Electron capture from Be³⁺ (n = 3) into F⁸⁺ (n = 6)

An electron in ℝ³ has H = −½Δ − 9/r_A − 4/r_B in atomic units, with A and B fixed R apart. In ξ = (r_A+r_B)/R and η = (r_B−r_A)/R, the level 7iπ of FBe¹²⁺ has axial angular momentum m = 1, no node in ξ and 5 nodes in η, and 8kπ has one more in η (the names are those of the united atom). How close do their energies E come for 15 ≤ R ≤ 23?

Bounds are rounded outwards (lower ones down, upper ones up). Percentages and the tables' bounds on the gap come from the printed numbers.

A's n = 6 parabolic state with n₁ = 0, n₂ = 4 has E ≈ −9/8 − 4/R − 16/R² − 488/(9R³), and B's n = 3 state with n₂ = 1 has E ≈ −8/9 − 9/R − 81/(8R²) + 81/(16R³). To order 1/R these uncertified curves meet at 5/(17/72) = 21.2, and with all their terms at 19.2. Their combinations have 4 + 1 = 5 or 6 nodes in η.

With E = −2p²/R², 2r_Ar_B(H−E) is the sum of X = −∂(ξ²−1)∂ + 1/(ξ²−1) + p²(ξ²−1) − 13Rξ on ξ > 1 and Y = −∂(1−η²)∂ + 1/(1−η²) + p²(1−η²) − 5Rη on |η| < 1. Both levels use X's lowest eigenvalue α, with Y's sixth or seventh β. Those never coincide, so 7iπ and 8kπ can't cross. As α + β grows with p and vanishes at a level, the level is above a trial energy exactly when α + β > 0 there. On Laguerre and Legendre series, X and Y are diagonal plus a sum of squares. Dropping the squares beyond a cut gives exact floors under α and β, and zeroing the coefficients beyond it gives ceilings.
At R = 19.118 and p = 15.9315, 7iπ has α ≤ −199.866 and β ≤ 199.855, so α + β ≤ −0.011, and 8kπ has α ≥ −199.867 and β ≥ 199.873, so α + β ≥ 0.006. In Y, 253.8(1−η²) − 95.59η crests at η = −0.19 with the value 262.8, 62.9 above 7iπ's β ≈ 199.9, so the electron has to tunnel from B to A.

At 19.118, cuts at N Laguerre and L Legendre terms give:
N | L | 7iπ | 8kπ | apart by at least | time
2 | 14 | [−2.35, −1.38] | [−1.98, −1.28] | overlap | 8 ms
2 | 16 | [−1.489, −1.388] | [−1.404, −1.350] | overlap | 9 ms
2 | 18 | [−1.436, −1.388] | [−1.404, −1.381] | overlap | 9 ms
3 | 20 | [−1.3923, −1.3888] | [−1.3890, −1.3882] | overlap | 10 ms
3 | 23 | [−1.389054, −1.388960] | [−1.388873, −1.388779] | 0.000087 | 10 ms
4 | 26 | [−1.388968, −1.388967] | [−1.388787, −1.388786] | 0.00018 | 10 ms

From 15 to 23 the two trade places. The last column has each one's probability (uncertified) of being on B's side of the crest in Y's potential.
R | 7iπ | 8kπ | gap ≤ | on B
15 | [−1.540, −1.539] | [−1.490, −1.489] | 0.051 | 0.99, 0.01
19.08 | [−1.38996, −1.38995] | [−1.38953, −1.38952] | 0.00044 | 0.95, 0.05
19.105 | [−1.38929, −1.38928] | [−1.38907, −1.38906] | 0.00023 | 0.79, 0.21
19.118 | [−1.3889675, −1.3889674] | [−1.3887864, −1.3887863] | 0.000182 | 0.49, 0.51
19.13 | [−1.38872, −1.38871] | [−1.38850, −1.38849] | 0.00023 | 0.21, 0.79
19.15 | [−1.38835, −1.38834] | [−1.38797, −1.38796] | 0.00039 | 0.06, 0.94
23 | [−1.335, −1.334] | [−1.300, −1.299] | 0.036 | <0.01, >0.99

A table says nothing between its rows, but the product RE falls as R grows, by the virial theorem. So on a stretch [x, y] the gap is at least (y × 8kπ's floor at y − x × 7iπ's ceiling at x)/y. For instance,
on [22.41, 23], (22.41×1.341 − 23×1.3)/23 ≥ 0.00660;
on [21.91, 22.41], (21.91×1.347 − 22.41×1.312)/22.41 ≥ 0.00494;
on [21.49, 21.91], (21.49×1.353 − 21.91×1.322)/21.91 ≥ 0.00506;
on [19.1188, 19.1201], (19.1188×1.388949 − 19.1201×1.388738)/19.1201 ≥ 0.000116;
on [19.1176, 19.1188], (19.1176×1.388976 − 19.1188×1.388769)/19.1188 ≥ 0.000119;
on [19.1163, 19.1176], (19.1163×1.389006 − 19.1176×1.388796)/19.1176 ≥ 0.000115;
on [15.38, 15.94], (15.38×1.521 − 15.94×1.461)/15.94 ≥ 0.00656;
on [15, 15.38], (15×1.539 − 15.38×1.478)/15.38 ≥ 0.0229.
93 stretches prove a gap of at least 0.000100, 168 stretches (3.0 s) prove 0.000170, and 268 stretches (5.5 s) prove 0.000178. So the least gap is in [0.000178, 0.000182], which fixes it to 2.2%; its top end is 0.020% of Be³⁺'s n = 3 binding energy.

The slopes of the two series differ by 5/R² − 11.8/R³ − 178/R⁴ = 0.0107 at R = 19.1. With that, Landau–Zener theory (no bound) gives even odds of capture in one passage at the radial speed π(0.000182)²/(2 ln 2 × 0.0107) = 7.0×10⁻⁶.